3-state Potts model on the triangular lattice, with J₁, J₂, J₃, J₅ and J₆

The infinite triangular lattice consists of the integer points (x, y), with metric R² = x² + xy + y². Each site has one of 3 colours s, and H = Σ J δ(sᵢ, sⱼ), counting each pair once, with couplings labelled by symmetry class.

class | R² | example | pairs per site
1 | 1 | (0,0) to (1,0) | 3
2 | 3 | (0,0) to (1,1) | 3
3 | 4 | (0,0) to (2,0) | 3
5 | 9 | (0,0) to (3,0) | 3
6 | 12 | (0,0) to (2,2) | 3

Bound the ground-state energy per site, E₀, for (J₁, J₂, J₃, J₅, J₆) = (−10, 11, −2, 3, 7), (6, 3, 2, 1, 5), (3, 1, 1, −1, 1), (3, 1, −1, 1, −1) and (10, 1, −2, −1, 1).

With spatial averages P = ⟨δ(sᵢ, sⱼ)⟩, the energy per site is E = 3J₁P₁ + 3J₂P₂ + 3J₃P₃ + 3J₅P₅ + 3J₆P₆. An inequality that holds in every state of a small cluster can be averaged over all the cluster's symmetry images. That makes it a linear constraint on these moments in any configuration, periodic or not. Below, a, b, c, … are the values on a cluster's sites, in order, and brackets give the classes of their pairs. Each step adds a constraint that the last optimum violates, and minimizes E again. The steps were picked from a wider search, with the final certificate known.

For (−10, 11, −2, 3, 7), E = −30P₁ + 33P₂ − 6P₃ + 9P₅ + 21P₆. Term by term, E ≥ −36 at the moments (P₁, P₂, P₃, P₅, P₆) = (1, 0, 1, 0, 0).
On the triangle a (0,0), b (1,0), c (1,1) [ab, bc in class 1; ac in 2], weights 1, −1, 1 give ⟨Σ N²⟩ = 3 − 4P₁ + 2P₂ ≥ 1, or L₁ = 1 − 2P₁ + P₂ ≥ 0. Here N is the total weight of the sites of one colour, and 3 integers with a given sum have the least Σ N² when as equal as possible. It was −1 at the last optimum; now linear programming gives E ≥ −21 at (1/2, 0, 1, 0, 0).
On the triangle a (−2,0), b (0,0), c (0,2) [ab, bc in 3; ac in 6], weights 1, −1, 1 give ⟨Σ N²⟩ = 3 − 4P₃ + 2P₆ ≥ 1, or L₂ = 1 − 2P₃ + P₆ ≥ 0. It was −1; now E ≥ −18 at (1/2, 0, 1/2, 0, 0).
On a (2,−2), b (−2,0), c (1,0), d (0,2) [ac, cd in 2; bc in 5; ab, ad, bd in 6], unit weights give ⟨Σ N²⟩ = 4 + 4P₂ + 2P₅ + 6P₆ ≥ 4+1+1, or L₃ = −1 + 2P₂ + P₅ + 3P₆ ≥ 0. It was −1; now E ≥ −12 at (1/2, 0, 2/3, 0, 1/3).
On the centred triangle a (1,−1), b (−1,0), c (0,0), d (0,1) [ac, bc, cd in 1; ab, ad, bd in 2], weights 1, 1, −1, 1 give ⟨Σ N²⟩ = 4 − 6P₁ + 6P₂ ≥ 1+1, or L₄ = 1 − 3P₁ + 3P₂ ≥ 0. It was −1/2; now E ≥ −10 at (2/3, 1/3, 5/9, 0, 1/9).
On the centred triangle a (2,−2), b (−2,0), c (0,0), d (0,2) [ac, bc, cd in 3; ab, ad, bd in 6], weights 1, 1, −1, 1 give ⟨Σ N²⟩ = 4 − 6P₃ + 6P₆ ≥ 1+1, or L₅ = 1 − 3P₃ + 3P₆ ≥ 0. It was −1/3; now E ≥ −28/3 at (2/3, 1/3, 4/9, 0, 1/9).
On a (0,0), b (3,0), c (2,2), d (0,3) [bc, cd in 2; ab, ad, bd in 5; ac in 6], unit weights give ⟨Σ N²⟩ = 4 + 4P₂ + 6P₅ + 2P₆ ≥ 4+1+1, or L₆ = −1 + 2P₂ + 3P₅ + P₆ ≥ 0. It was −2/9; now E ≥ −9 at (2/3, 1/3, 5/12, 1/12, 1/12).
On a (1,−1), b (−1,0), c (0,0), d (1,0), e (2,0), f (0,1) [ac, ad, bc, cd, cf, de, df in 1; ab, ae, af, bf, ef in 2; bd, ce in 3; be in 5], weights 1, 1, −1, −1, 1, 1 give ⟨Σ N²⟩ = 6 − 10P₁ + 10P₂ − 4P₃ + 2P₅ ≥ 1+1, or L₇ = 2 − 5P₁ + 5P₂ − 2P₃ + P₅ ≥ 0. It was −5/12; now E ≥ −49/6 at (53/72, 17/36, 25/72, 1/72, 1/72).
On (0,0), (1,0), (2,0) [ab, bc in 1; ac in 3], weights 1, −1, 1 give ⟨Σ N²⟩ = 3 − 4P₁ + 2P₃ ≥ 1, or L₈ = 1 − 2P₁ + P₃ ≥ 0. It was −1/8; now E ≥ −8 at (2/3, 1/3, 1/3, 1/3, 0).
The certificate is E + 8 = (9/2)L₃ + (1/2)L₄ + (9/2)L₇ + 3L₈ + (15/2)P₆, in which no term is negative. From above, a search of periodic cells suggests colour 1 where y ≡ 0, 1 mod 6; colour 2 for 2, 3; otherwise colour 3 (6-site cell). Per cell 12 of 18, 6 of 18, 6 of 18, 6 of 18 and 0 of 18 pairs are alike, which matches the optimum, so E₀ = −8.
Relative to the ordering energy (a uniformly random configuration’s energy minus this one’s), 9 + 8 = 17, the gap went 165%, 76%, 59%, 24%, 12%, 7.8%, 5.9%, 0.98%, 0, and dropping one constraint reopens it to 7.6% (L₃), 5.9% (L₇) or 0.98% (L₈). Dropping just L₄ costs nothing. For general couplings the multipliers are (J₁ + J₂ + 2J₃ + 4J₅)/2 on L₃, (J₁ + 3J₂ + 2J₃ − 6J₅)/2 on L₄, (2J₅ − J₁ − J₂ − 2J₃)/2 on L₇, J₃ + 2J₅ − J₁ − J₂ on L₈ and (6J₆ − 3J₁ − 3J₂ − 6J₃ − 12J₅)/2 on P₆. Varying J₅ alone, the proof holds for 3/2 ≤ J₅ ≤ 19/6.

For (6, 3, 2, 1, 5), E = 18P₁ + 9P₂ + 6P₃ + 3P₅ + 15P₆. With L₁ to L₈, E ≥ 3 at (0, 0, 0, 1, 0).
On the rhombus a (0,0), b (1,0), c (0,1), d (1,1) [ab, ac, bc, bd, cd in 1; ad in 2], unit weights give ⟨Σ N²⟩ = 4 + 10P₁ + 2P₂ ≥ 4+1+1, or L₉ = −1 + 5P₁ + P₂ ≥ 0. It was −1; now E ≥ 63/10 at (1/10, 1/2, 0, 0, 0).
On the sites of L₅, unit weights give ⟨Σ N²⟩ = 4 + 6P₃ + 6P₆ ≥ 4+1+1, or L₁₀ = −1 + 3P₃ + 3P₆ ≥ 0. It was −1; now E ≥ 83/10 at (1/10, 1/2, 1/3, 0, 0).
On the centred triangle a (0,0), b (3,0), c (1,1), d (0,3) [ac, bc, cd in 2; ab, ad, bd in 5], weights 1, 1, −1, 1 give ⟨Σ N²⟩ = 4 − 6P₂ + 6P₅ ≥ 1+1, or L₁₁ = 1 − 3P₂ + 3P₅ ≥ 0. It was −1/2; now E ≥ 25/3 at (1/9, 4/9, 1/3, 1/9, 0).
On the centred hexagon a (1,0), b (2,0), c (0,1), d (1,1), e (2,1), f (0,2), g (1,2) [ab, ac, ad, bd, be, cd, cf, de, df, dg, eg, fg in 1; ae, af, bc, bg, cg, ef in 2; ag, bf, ce in 3], weights 1, 1, 1, 2, 1, 1, 1 give ⟨Σ N²⟩ = 10 + 36P₁ + 12P₂ + 6P₃ ≥ 9+9+4, or L₁₂ = −2 + 6P₁ + 2P₂ + P₃ ≥ 0. It was −1/9; now E ≥ 26/3 at (7/54, 4/9, 1/3, 1/9, 0).
On the centred hexagon a (2,−1), b (0,0), c (3,0), d (1,1), e (−1,2), f (2,2), g (0,3) [ab, ac, ad, bd, be, cd, cf, de, df, dg, eg, fg in 2; ae, af, bc, bg, cg, ef in 5; ag, bf, ce in 6], weights 1, 1, 1, −1, 1, 1, 1 give ⟨Σ N²⟩ = 7 + 12P₅ + 6P₆ ≥ 4+4+1, or L₁₃ = −1 + 6P₅ + 3P₆ ≥ 0. It was −1/3; now E ≥ 35/4 at (5/36, 5/12, 1/3, 1/6, 0).
The certificate is E − 35/4 = (3/2)L₃ + L₁₀ + 3L₁₂ + (1/4)L₁₃ + (27/4)P₆. Take colour 1 at (2,−1), (4,−1), (−1,0), (0,0), (1,1), (3,1), (−1,2), (3,2), (1,3), (4,3), (0,4), (2,4); colour 2 at (0,−1), (3,−1), (2,0), (4,0), (0,1), (4,1), (1,2), (2,2), (−1,3), (3,3), (−1,4), (1,4); otherwise colour 3, with periods (6,0), (0,6) (36-site 6×6 cell). Per cell 15 of 108, 45 of 108, 36 of 108, 18 of 108 and 0 of 108 pairs are alike, which matches the optimum, so E₀ = 35/4.
Relative to the ordering energy, 17 − 35/4 = 33/4, the gap went 70%, 30%, 5.5%, 5.1%, 1.0%, 0, and dropping one constraint reopens it to 9.1% (L₃), 12% (L₁₀), 4.8% (L₁₂) or 1.0% (L₁₃). As P₁ = 5/36 − (1/6)L₃ − (1/18)L₁₀ + (1/6)L₁₂ + (1/36)L₁₃ + (7/12)P₆, any configuration within ε of E₀ has 5/36 − (1/9)ε ≤ P₁ ≤ 5/36 + (1/9)ε.

For (3, 1, 1, −1, 1), E = 9P₁ + 3P₂ + 3P₃ − 3P₅ + 3P₆. With L₁ to L₁₃, E ≥ 1/2 at (1/12, 7/12, 1/3, 1, 0).
On (−2,0), (1,0), (0,2) [bc in 2; ab in 5; ac in 6], weights 1, −1, 1 give ⟨Σ N²⟩ = 3 − 2P₂ − 2P₅ + 2P₆ ≥ 1, or L₁₄ = 1 − P₂ − P₅ + P₆ ≥ 0. It was −7/12, but (5/18, 0, 1/3, 1, 0) still reaches 1/2.
On the sites of L₄, unit weights give ⟨Σ N²⟩ = 4 + 6P₁ + 6P₂ ≥ 4+1+1, or L₁₅ = −1 + 3P₁ + 3P₂ ≥ 0. It was −1/6; now E ≥ 3/5 at (4/15, 1/15, 4/15, 1, 1/15).
On a (1,−1), b (0,0), c (2,0), d (0,1), e (1,1) [ab, bd, ce, de in 1; ac, ad, be, cd in 2; ae, bc in 3], unit weights give ⟨Σ N²⟩ = 5 + 8P₁ + 8P₂ + 4P₃ ≥ 4+4+1, or L₁₆ = −1 + 2P₁ + 2P₂ + P₃ ≥ 0. It was −1/15; now E ≥ 3/4 at (1/4, 1/12, 1/3, 1, 1/12).
On the sites of L₁₂, unit weights give ⟨Σ N²⟩ = 7 + 24P₁ + 12P₂ + 6P₃ ≥ 9+4+4, or L₁₇ = −5 + 12P₁ + 6P₂ + 3P₃ ≥ 0. It was −1/2; now E ≥ 1 at (1/3, 0, 1/3, 1, 0).
The certificate is E − 1 = (1/4)L₁₀ + (3/2)L₁₄ + (3/4)L₁₇ + (3/2)(1 − P₅) + (3/4)P₆. Take colour 1 where y ≡ 0 mod 3; colour 2 for 1; otherwise colour 3 (3-site cell). Per cell 3 of 9, 0 of 9, 3 of 9, 9 of 9 and 0 of 9 pairs are alike, which matches the optimum, so E₀ = 1.
Relative to the ordering energy, 5 − 1 = 4, the gap went 13%, 13%, 10%, 6.3%, 0, and dropping one constraint reopens it to 13% (L₁₄) or 6.3% (L₁₇). Dropping just L₁₀ costs nothing. For general couplings the multipliers are (4J₃ − J₁)/4 on L₁₀, (3J₁ − 6J₂)/2 on L₁₄, J₁/4 on L₁₇, (6J₂ − 3J₁ − 6J₅)/2 on (1 − P₅) and (12J₂ + 12J₆ − 3J₁ − 12J₃)/4 on P₆. Varying J₃ alone, the proof holds for 3/4 ≤ J₃ ≤ 5/4.

For (3, 1, −1, 1, −1), E = 9P₁ + 3P₂ − 3P₃ + 3P₅ − 3P₆. With L₁ to L₁₇, E ≥ −4 at (1/6, 1/6, 1, 0, 1).
On the sites of L₁₄, weights 1, 1, −1 give ⟨Σ N²⟩ = 3 − 2P₂ + 2P₅ − 2P₆ ≥ 1, or L₁₈ = 1 − P₂ + P₅ − P₆ ≥ 0. It was −1/6; now E ≥ −7/2 at (1/6, 1/6, 1, 1/6, 1).
The certificate is E + 7/2 = (3/4)L₉ + (7/4)L₁₅ + 3L₁₈ + 3(1 − P₃). Take colour 1 at (0,0); colour 2 at (1,1); otherwise colour 3, with periods (2,0), (0,2) (4-site 2×2 cell). Per cell 2 of 12, 2 of 12, 12 of 12, 2 of 12 and 12 of 12 pairs are alike, which matches the optimum, so E₀ = −7/2.
Relative to the ordering energy, 3 + 7/2 = 13/2, the gap went 7.7%, 0, and dropping one constraint reopens it to 3.8% (L₉), 1.5% (L₁₅) or 7.7% (L₁₈). The simpler choice of colour 1 where x − y ≡ 0 mod 3; colour 2 for 2; otherwise colour 3 (3-site √3×√3 cell) has moments (0, 1, 0, 1, 1), so the certificate's nonzero terms are L₁₅ = 2 and 1 − P₃ = 1, and it lies (7/4)·2 + 3·1 = 13/2 above the lower bound.

For (10, 1, −2, −1, 1), E = 30P₁ + 3P₂ − 6P₃ − 3P₅ + 3P₆. With L₁ to L₁₈, E ≥ −3 at (0, 1, 1, 1, 1).
On (0,0), (1,0), (3,0) [ab in 1; bc in 3; ac in 5], weights 1, 1, −1 give ⟨Σ N²⟩ = 3 + 2P₁ − 2P₃ − 2P₅ ≥ 1, or L₁₉ = 1 + P₁ − P₃ − P₅ ≥ 0. It was −1; now E ≥ −1/2 at (1/24, 19/24, 7/12, 11/24, 1/4).
On (0,0), (2,0), (0,1) [ac in 1; bc in 2; ab in 3], weights 1, −1, 1 give ⟨Σ N²⟩ = 3 + 2P₁ − 2P₂ − 2P₃ ≥ 1, or L₂₀ = 1 + P₁ − P₂ − P₃ ≥ 0. It was −1/3; now E ≥ 0 at (1/12, 7/12, 1/2, 7/12, 1/6).
On the sites of L₃, weights 1, 1, −1, 1 give ⟨Σ N²⟩ = 4 − 4P₂ − 2P₅ + 6P₆ ≥ 1+1, or L₂₁ = 1 − 2P₂ − P₅ + 3P₆ ≥ 0. It was −1/4; now E ≥ 1/11 at (1/11, 6/11, 6/11, 6/11, 7/33).
On a (2,−2), b (0,−1), c (−2,0), d (0,0), e (1,0), f (−1,1), g (0,2), with [ab] for δ(a, b), add these lines, whose means follow the arrows:
  2([bd] + [de] + [df]) → 6P₁
  [be] + [bf] + [ef] − ([ab] + [ae] + [bc] + [cf] + [eg] + [fg]) → −3P₂
  −2([ad] + [cd] + [dg]) → −6P₃
  −([af] + [bg] + [ce]) → −3P₅
  [ac] + [ag] + [cg] → 3P₆
Over 3⁷ states the least sum is −4, so L₂₂ = 4 + 6P₁ − 3P₂ − 6P₃ − 3P₅ + 3P₆ ≥ 0. It was −15/11; now E ≥ 1 at (1/6, 1/6, 2/3, 1/2, 1/3).
On a (0,−1), b (1,−1), c (2,−1), d (−1,0), e (0,0), f (1,0), g (2,0), k (−1,1), l (0,1), m (1,1), o (−1,2), p (0,2), add:
  4([ae] + [be] + [bf] + [cf] + [de] + [ek] + [fg] + [fm] + [kl] + [lm] + [lo] + [lp]) + 3([ab] + [bc] + [dk] + [ef] + [el] + [fl] + [gm] + [ko] + [mp]) + 2([ad] + [cg] + [op]) → 81P₁
  2([ak] + [bd] + [bg] + [cm] + [kp] + [mo]) + [af] + [ce] + [dl] + [eo] + [fp] + [gl] → 18P₂
  −([ac] + [do] + [gp]) → −3P₃
  −2([ap] + [co] + [dg]) → −6P₅
  [ag] + [ao] + [cd] + [cp] + [dp] + [go] − ([am] + [bo] + [bp] + [ck] + [dm] + [gk]) → 0, in a further class 4, with R² = 7
Over 3¹² states the least sum is 12, so L₂₃ = −4 + 27P₁ + 6P₂ − P₃ − 2P₅ ≥ 0. It was −1/6; now E ≥ 18/17 at (8/51, 11/51, 2/3, 22/51, 1/3).
The certificate is E − 18/17 = (6/17)L₂ + (2/17)L₅ + (54/17)L₉ + (13/17)L₂₂ + (6/17)L₂₃. Take colour 1 where 5x − y ≡ 0, 1, 3, 10 mod 12; colour 2 for 6, 8, 9, 11; otherwise colour 3 (12-site cell). Per cell 6 of 36, 6 of 36, 24 of 36, 12 of 36 and 12 of 36 pairs are alike, and the moments are (1/6, 1/6, 2/3, 1/3, 1/3), so 18/17 ≤ E₀ ≤ 3/2. The gap, (13/17)·(1/2) + (6/17)·(1/6) = 15/34, comes from L₂₂ = 1/2 and L₂₃ = 1/6. The search did not close it.
Relative to the ordering energy, 9 − 3/2 = 15/2, the gap went 60%, 27%, 20%, 19%, 6.7%, 5.9%, and dropping one constraint widens it to 6.7% (L₂), 6.0% (L₅), 12% (L₉), 19% (L₂₂) or 6.7% (L₂₃). The simpler choice of colour 1 at (0,0); colour 2 at (1,1); otherwise colour 3, with periods (2,0), (0,2) (4-site 2×2 cell) has moments (1/6, 1/6, 1, 1/6, 1), so the certificate's nonzero terms are L₅ = 1, L₂₂ = 1 and L₂₃ = 1/6, and it lies (2/17)·1 + (13/17)·1 + (6/17)·(1/6) = 16/17 above the lower bound.

The searches whose results were kept took 0.8 s.